Lower bounds from smaller clusters, for charges (−1, −1, −1, +3) of masses (5, 5, 1.5, 1)

Four point charges move in continuous three-dimensional space, with H = Σ pᵢ²/2mᵢ + Σᵢ<ⱼ qᵢqⱼ/rᵢⱼ and ħ = 1. Particles 1 to 4 have charges −1, −1, −1, +3 and masses 5, 5, 1.5, 1. E is the bottom of the spectrum, at zero total momentum, with identical particles symmetric in space. Labels such as 14 name groups of particles. Bound E by splitting H.

Bounds are rounded outwards (lower ones down, upper ones up), with each ν in the sums over pairs rounded down. Gaps, and percentages of them, come from the printed numbers.

If H is split into pieces, E is at least the sum of their ground energies. An attraction −g/r with kinetic energy νk²/2, where the momentum k is conjugate to the separation, has the ground energy −g²/(2ν). An isolated pair has ν = 1/mᵢ + 1/mⱼ:
attracting pairs | g | ν | energy alone
14, 24 | 3 | 1.2 | −3.75
34 | 3 | 5/3 | −2.7

Drop the repulsions (12, 13, 23) and divide each particle's kinetic energy equally among its attractions. Rounded down, the pairs get ν₁₄ = ν₂₄ = 8/15; ν₃₄ = 1, so E ≥ −½[2 × 9/(8/15) + 9/1] = −21.375. Better, particle 4 gives 0.49 to 14, 0.49 to 24 and 0.02 to 34. Then ν₁₄ = ν₂₄ = 0.69; ν₃₄ = 0.6866, and E ≥ −½[2 × 9/0.69 + 9/0.6866] ≥ −19.598.

At zero total momentum p₁ can be eliminated, and any combination Σcₙpₙ with cⱼ − cᵢ = 1 (and c₁ = 0) is conjugate to the separation of i and j. A semidefinite program picks
k₁₄ = 0.478p₂ + 0.491p₃ + p₄, ν₁₄ = 0.875
k₂₄ = −0.478p₂ + 0.013p₃ + 0.522p₄, ν₂₄ = 0.875
k₃₄ = −0.735p₃ + 0.265p₄, ν₃₄ = 1.212
To three decimals, Σνk² is 0.4p₂² + 0.866p₃² + 1.199p₄² + 0.4p₂·p₃ + 0.4p₂·p₄ + 0.399p₃·p₄, and twice the kinetic energy is 0.4p₂² + 0.867p₃² + 1.2p₄² + 0.4p₂·p₃ + 0.4p₂·p₄ + 0.4p₃·p₄. Unrounded, the latter minus the former is positive semidefinite. So E ≥ −½[2 × 9/0.875 + 9/1.212] ≥ −13.999.

A triple can also keep part of a repulsion. Each takes a positive part of the kinetic form, which fixes its three ν (rounded here, with their shares of the isolated values; the rest of each is spent in triples that lack that pair). Its energy is at least inf (hφ)/φ for its Hamiltonian h and any φ > 0 (Barta). Here log φ is a polynomial of 255 terms in compactified distances, and Bernstein expansions verify the infimum. With optimized shares:
124: potential −2.01/r₁₄ − 2.01/r₂₄ + 1/r₁₂, with ν₁₄ = 0.7800 (65%), ν₂₄ = 0.7800 (65%), ν₁₂ = 0.1799 (45%). Its pair 14 alone would have −2.590, and the triple is above −4.2440.
134 (and likewise 234): potential −0.99/r₁₄ − 1.5/r₃₄ + 1/r₁₃, with ν₁₄ = 0.3496 (29%), ν₃₄ = 0.7311 (44%), ν₁₃ = 0.2610 (30%). Its pair 34 alone would have −1.539, and the triple is above −1.8358.
So E ≥ −4.2440 − 2 × 1.8358 ≥ −7.916.

From above, 200 correlated Gaussians give E ≤ −7.613, in ball arithmetic. Relative to that energy:
pieces | E ≥ | gap | seconds
pairs, equal shares | −21.375 | 181% | –
pairs, tuned shares | −19.598 | 157% | –
pairs, mixed momenta | −13.999 | 84% | 0.03
triples | −7.916 | 4.0% | 53
Thus −7.916 ≤ E ≤ −7.613, from the row for triples. Triples close 95% of the gap that pairs leave.

The rest is uncertified. The triples' own trial energies add up to −7.880, so up to about 12% of their gap comes from bounding them, and the rest from the splitting. With the repulsions dropped, the best triples would give about −13.6. In the Gaussian state the repulsion is 1.92 (12) and 2.30 (13, 23), or 66% of the pairs' gap of 6.386. Each triple's mean in that state exceeds its bound. The last column is the loss, relative to |E|, of the best splitting without that triple and its copies.
triple | mean | excess, over all copies | loss without it
124 | −4.1506 | 0.0934 | 32%
134 (×2) | −1.7313 | 0.2090 | 41%

The relaxations' optimal ⟨1/r⟩, beside the Gaussian state's:
pairs | coupling | pairs' optimum | triples' optimum | Gaussians
12 | +1 | dropped | 1.8 | 1.92
13, 23 | +1 | dropped | 1.1 | 1.15
14, 24 | −3 | 3.43 | 2.6 | 2.56
34 | −3 | 2.48 | 1.5 | 1.36